Classical Heisenberg spins on the hyperoctagon lattice, with J₁, J₂, J₃, J₄ and J₄′

The infinite hyperoctagon lattice has sites (1,0,−1), (0,0,0), (−1,1,0), (0,−1,1), repeated with periods (2,2,2), (2,−2,2) and (−2,2,2), with metric R² = x² + y² + z². Each site has a classical unit vector S in three dimensions, and H = Σ J Sᵢ·Sⱼ, counting each pair once, with couplings labelled by symmetry class.

class | R² | example | pairs per site
1 | 2 | (0,0,0) to (−1,1,0) | 3/2
2 | 6 | (2,1,−1) to (0,0,0) | 3
3 | 10 | (0,0,0) to (3,1,0) | 3
4 | 12 | (0,0,0) to (−2,2,2) | 3
4′ | 12 | (0,0,0) to (2,2,2) | 1

Bound the ground-state energy per site, E₀, for (J₁, J₂, J₃, J₄, J₄′) = (4, 1, 1, −1, −1), (−3, 1, 1, 1, −2), (10, −3, 3, −5, −3) and (−12, 3, −3, 2, −2).

Decimal bounds are rounded outwards (lower ones down, upper ones up). Gaps come from the printed bounds.

The Luttinger–Tisza method relaxes |S| = 1 on every site to ⟨|S|²⟩ = 1 on average. The energy is then a quadratic form in Fourier modes, so E₀ ≥ min λ(k), where λ is the lowest eigenvalue of Λ = ½ Σ J e^(ik·r), summed over the separations r from one sublattice to another. Here k·r = ux + vy + wz, and the sublattices are those of (0,0,0), (0,−1,1), (1,0,−1) and (−1,1,0). The nonzero upper entries are
Λ₁₁ = J₄(cos(2u+2v−2w) + cos(2u−2v+2w) + cos(2u−2v−2w)) + J₄′ cos(2u+2v+2w)
Λ₁₂ = (1/2)J₁ e^(i(−v+w)) + (1/2)J₂(e^(i(2u+v−w)) + e^(i(−2u+v−w))) + (1/2)J₃(e^(i(3v+w)) + e^(i(−v−3w)))
Λ₁₃ = (1/2)J₁ e^(i(u−w)) + (1/2)J₂(e^(i(−u+2v+w)) + e^(i(−u−2v+w))) + (1/2)J₃(e^(i(u+3w)) + e^(i(−3u−w)))
Λ₁₄ = (1/2)J₁ e^(i(−u+v)) + (1/2)J₂(e^(i(u−v+2w)) + e^(i(u−v−2w))) + (1/2)J₃(e^(i(3u+v)) + e^(i(−u−3v)))
Λ₂₂ = J₄(cos(2u+2v+2w) + cos(2u+2v−2w) + cos(2u−2v+2w)) + J₄′ cos(2u−2v−2w)
Λ₂₃ = (1/2)J₁ e^(i(−u−v)) + (1/2)J₂(e^(i(u+v+2w)) + e^(i(u+v−2w))) + (1/2)J₃(e^(i(3u−v)) + e^(i(−u+3v)))
Λ₂₄ = (1/2)J₁ e^(i(u+w)) + (1/2)J₂(e^(i(−u+2v−w)) + e^(i(−u−2v−w))) + (1/2)J₃(e^(i(u−3w)) + e^(i(−3u+w)))
Λ₃₃ = J₄(cos(2u+2v+2w) + cos(2u+2v−2w) + cos(2u−2v−2w)) + J₄′ cos(2u−2v+2w)
Λ₃₄ = (1/2)J₁ e^(i(−v−w)) + (1/2)J₂(e^(i(2u+v+w)) + e^(i(−2u+v+w))) + (1/2)J₃(e^(i(3v−w)) + e^(i(−v+3w)))
Λ₄₄ = J₄(cos(2u+2v+2w) + cos(2u−2v+2w) + cos(2u−2v−2w)) + J₄′ cos(2u+2v−2w)

Symmetric points of the zone, with some exact eigenvalues, are:
k₁ = (0°, 0°, 0°): (6J₄ + 2J₄′ − J₁ − 2J₂ − 2J₃)/2 (×3), (3J₁ + 6J₂ + 6J₃ + 6J₄ + 2J₄′)/2
k₂ = (90°, 0°, 0°): (6J₂ − 3J₁ − 6J₃ − 6J₄ − 2J₄′)/2, (J₁ − 2J₂ + 2J₃ − 6J₄ − 2J₄′)/2 (×3)
k₃ = (45°, 45°, 0°): (J₁ − 2J₂ − 2J₃ − 2J₄ + 2J₄′)/2, (2J₃ + 2J₄ − J₁ − 2J₂ − 2J₄′)/2, and two more
k₄ = (45°, 45°, 45°)

For (4, 1, 1, −1, −1), in terms of each class's mean C = ⟨Sᵢ·Sⱼ⟩, the energy per site is E = 6C₁ + 3C₂ + 3C₃ − 3C₄ − C₄′ ≥ −16. A squared sum of the spins a, b, c, … of a cluster is never negative, and averaging it over the cluster's symmetry images constrains these means. Brackets give the classes of its pairs. Elaborate squares can do better than simple ones, but are listed only where they match the best bound from λ.
On the tetrahedron a (0,0,0), b (3,1,0), c (1,−1,2), d (2,2,2) [ac, bd in class 2; ab, cd in 3; ad, bc in 4′], ⟨|a + b − c − d|²⟩ = 4 − 4C₂ + 4C₃ − 4C₄′, so L₁ = 1 − C₂ + C₃ − C₄′ ≥ 0.
On the tetrahedron a (1,0,−1), b (2,1,−1), c (0,0,0), d (−1,1,0) [ab, ac, cd in 1; ad, bc in 2; bd in 3], ⟨|a + b + c + d|²⟩ = 4 + 6C₁ + 4C₂ + 2C₃, so L₂ = 2 + 3C₁ + 2C₂ + C₃ ≥ 0. So E + 8 = L₁ + 2L₂ + 3(1 − C₄) ≥ 0.
In floating point, λ = −8, −2, −3.1231, −1.7321 at the symmetric points. The least found is −8, at k₁.
Collinear spins at azimuth k·r + φ on the site at r (one φ for each sublattice), with k = (0°, 0°, 0°), φ = (0°, 180°, 180°, 0°), all at polar angle 90° (as whenever none is given), have C = (−1/3, −1/3, −1/3, 1, 1) and E = −8. So E₀ = −8. Relative to the size of the upper bound, the gaps were 100% (bonds) and 0 (squares). The lower bound used only ⟨|S|²⟩ = 1, so it holds for every mode. The uniform mode has eigenvalue 8, so at magnetization M, E ≥ −8 + 16M², and a field h ≥ 32, which adds −hM, saturates the spins.

For (−3, 1, 1, 1, −2), E = −(9/2)C₁ + 3C₂ + 3C₃ + 3C₄ − 2C₄′ ≥ −31/2.
On the tetrahedron a (2,1,−1), b (0,0,0), c (−1,1,0), d (0,−1,1) [bc, bd in 1; ab, cd in 2; ac in 3; ad in 4], ⟨|a − b + c + d|²⟩ = 4 − 4C₁ + 2C₃ + 2C₄, so L₃ = 2 − 2C₁ + C₃ + C₄ ≥ 0.
On the centred triangle a (1,0,−1), b (0,0,0), c (−1,1,0), d (0,−1,1) [ab, bc, bd in 1; ac, ad, cd in 2], L₄ = ⟨|a − 2b + c + d|²⟩ = 7 − 12C₁ + 6C₂ ≥ 0.
On the tetrahedron a (1,−1,−2), b (2,2,−2), c (0,0,0), d (3,1,0) [ac, bd in 2; ab, cd in 3; ad, bc in 4], ⟨|a + b + c + d|²⟩ = 4 + 4C₂ + 4C₃ + 4C₄, so L₅ = 1 + C₂ + C₃ + C₄ ≥ 0. So E + 119/16 = (9/8)L₃ + (3/16)L₄ + (15/8)L₅ + 2(1 − C₄′) ≥ 0.
Here λ = 1/2, −5/2, −13/2, −4.3301 at the symmetric points. The least found is −13/2, at k₃. A grid of N steps along each reciprocal period misses at most B(2π/N)²/8, where B sums bounds on Λ's second derivatives in those phases. With B = 261/16, the grids N = 8, 64, 8192 (refined only where needed, in interval arithmetic) each have the least λ = −13/2, and so prove E₀ ≥ −7.8, −6.520, −6.5001, in 2 s.
Coplanar spins with k = (47.5°, 47.5°, 47.5°), φ = (0°, 0°, 0°, 0°) have C = (0.45642, −0.03978, −0.53598, −0.00066, −0.00066) and E ≤ −3.7818. Noncoplanar spins with k = (58.3°, 58.3°, −31.7°), φ = (0°, 150°, −150°, 180°) and polar angles (180°, 86.2°, 86.2°, 86.2°) have C = (0.2431, −0.2534, −0.5279, 0.2312, 0.5876) and E ≤ −3.9194. Collinear spins with periods (0,4,0), (4,0,4), (4,0,−4), pointing along [0,0,1] at (0,0,0), (1,0,−1), (−1,1,0), (3,2,1), (2,2,2), (2,1,3), (4,3,1), (1,3,−2); [0,0,−1] at (4,0,0), (3,1,0), (0,3,1), (1,0,3), (1,3,2), (2,1,−1), (−1,2,1), (2,2,−2), have C = (1/3, −1/3, −1/3, −1/3, 1) and E = −13/2. So −6.5001 ≤ E₀ ≤ −13/2. The gaps were 138% (bonds), 14% (squares) and 0.0015% (Luttinger–Tisza, all from the grid and rounding).

For (10, −3, 3, −5, −3), E = 15C₁ − 9C₂ + 9C₃ − 15C₄ − 3C₄′ ≥ −51.
On the sites of L₄, L₆ = ⟨|a + 2b + c + d|²⟩ = 7 + 12C₁ + 6C₂ ≥ 0.
On the sites of L₃, ⟨|b + c + d − a|²⟩ = 4 + 4C₁ − 2C₃ − 2C₄, so L₇ = 2 + 2C₁ − C₃ − C₄ ≥ 0.
On the sites of L₅, ⟨|a + b − c − d|²⟩ = 4 − 4C₂ + 4C₃ − 4C₄, so L₈ = 1 − C₂ + C₃ − C₄ ≥ 0.
On the sites of L₃, L₉ = ⟨|b + c + 2d − a|²⟩ = 7 + 6C₁ + 2C₂ − 2C₃ − 4C₄ ≥ 0. So E + 26 = 3L₁ + (1/2)L₆ + 3L₇ + 10L₈ + (1/2)L₉ ≥ 0.
Here λ = −23, −15, −13, −3.4641 at the symmetric points. The least found is −23.8994, at k = (10.8°, 0°, 0°). With B = 411/8, the grids N = 8, 64, 8192 have the least λ = −23.1059, −23.8982, −23.8994, and so prove E₀ ≥ −27.1, −23.961, −23.8995, in 1 s.
Coplanar spins with k = (10.8°, 0°, 0°), φ = (0°, 180°, 90°, −90°) have C = (−0.45825, −0.18500, −0.21718, 0.92978, 0.92978) and E ≤ −23.8994. So −23.8995 ≤ E₀ ≤ −23.8994. The gaps were 113% (bonds), 8.8% (squares) and 0.00042% (Luttinger–Tisza, all from the grid and rounding).

For (−12, 3, −3, 2, −2), E = −18C₁ + 9C₂ − 9C₃ + 6C₄ − 2C₄′ ≥ −44.
On the sites of L₄, ⟨|a − b + c + d|²⟩ = 4 − 6C₁ + 6C₂, so L₁₀ = 2 − 3C₁ + 3C₂ ≥ 0.
On the sites of L₂, ⟨|a − b − c + d|²⟩ = 4 − 6C₁ + 4C₂ − 2C₃, so L₁₁ = 2 − 3C₁ + 2C₂ − C₃ ≥ 0.
On the sites of L₅, ⟨|a − b − c + d|²⟩ = 4 − 4C₂ − 4C₃ + 4C₄, so L₁₂ = 1 − C₂ − C₃ + C₄ ≥ 0.
On a (1,−1,−2), b (0,0,0), c (4,0,0), d (3,1,0), e (1,−1,2) [cd in 1; ab, be in 2; bd in 3; ad in 4; de in 4′; ac, ce in a further class 5, with R² = 14; ae, bc in a further class 6, with R² = 16], ⟨|b + c + e − a − 2d|²⟩ = 8 − 4C₁ − 4C₃ + 4C₄ − 4C₄′, so L₁₃ = 2 − C₁ − C₃ + C₄ − C₄′ ≥ 0. So E + 56/3 = (7/3)L₁₀ + 3L₁₁ + 4L₁₂ + 2L₁₃ ≥ 0.
Here λ = −14, −16, −10, −5.1962 at the symmetric points. The least found is −16, at k₂. With B = 69/2, the grids N = 8, 64, 8192 each have the least λ = −16, and so prove E₀ ≥ −18.7, −16.042, −16.0001, in 0.4 s.
Coplanar spins with k = (180°, 90°, 0°), φ = (0°, 0°, 180°, 180°) have C = (1/3, −1/3, 1/3, −1, −1) and E = −16. So −16.0001 ≤ E₀ ≤ −16. The gaps were 175% (bonds), 17% (squares) and 0.00063% (Luttinger–Tisza, all from the grid and rounding).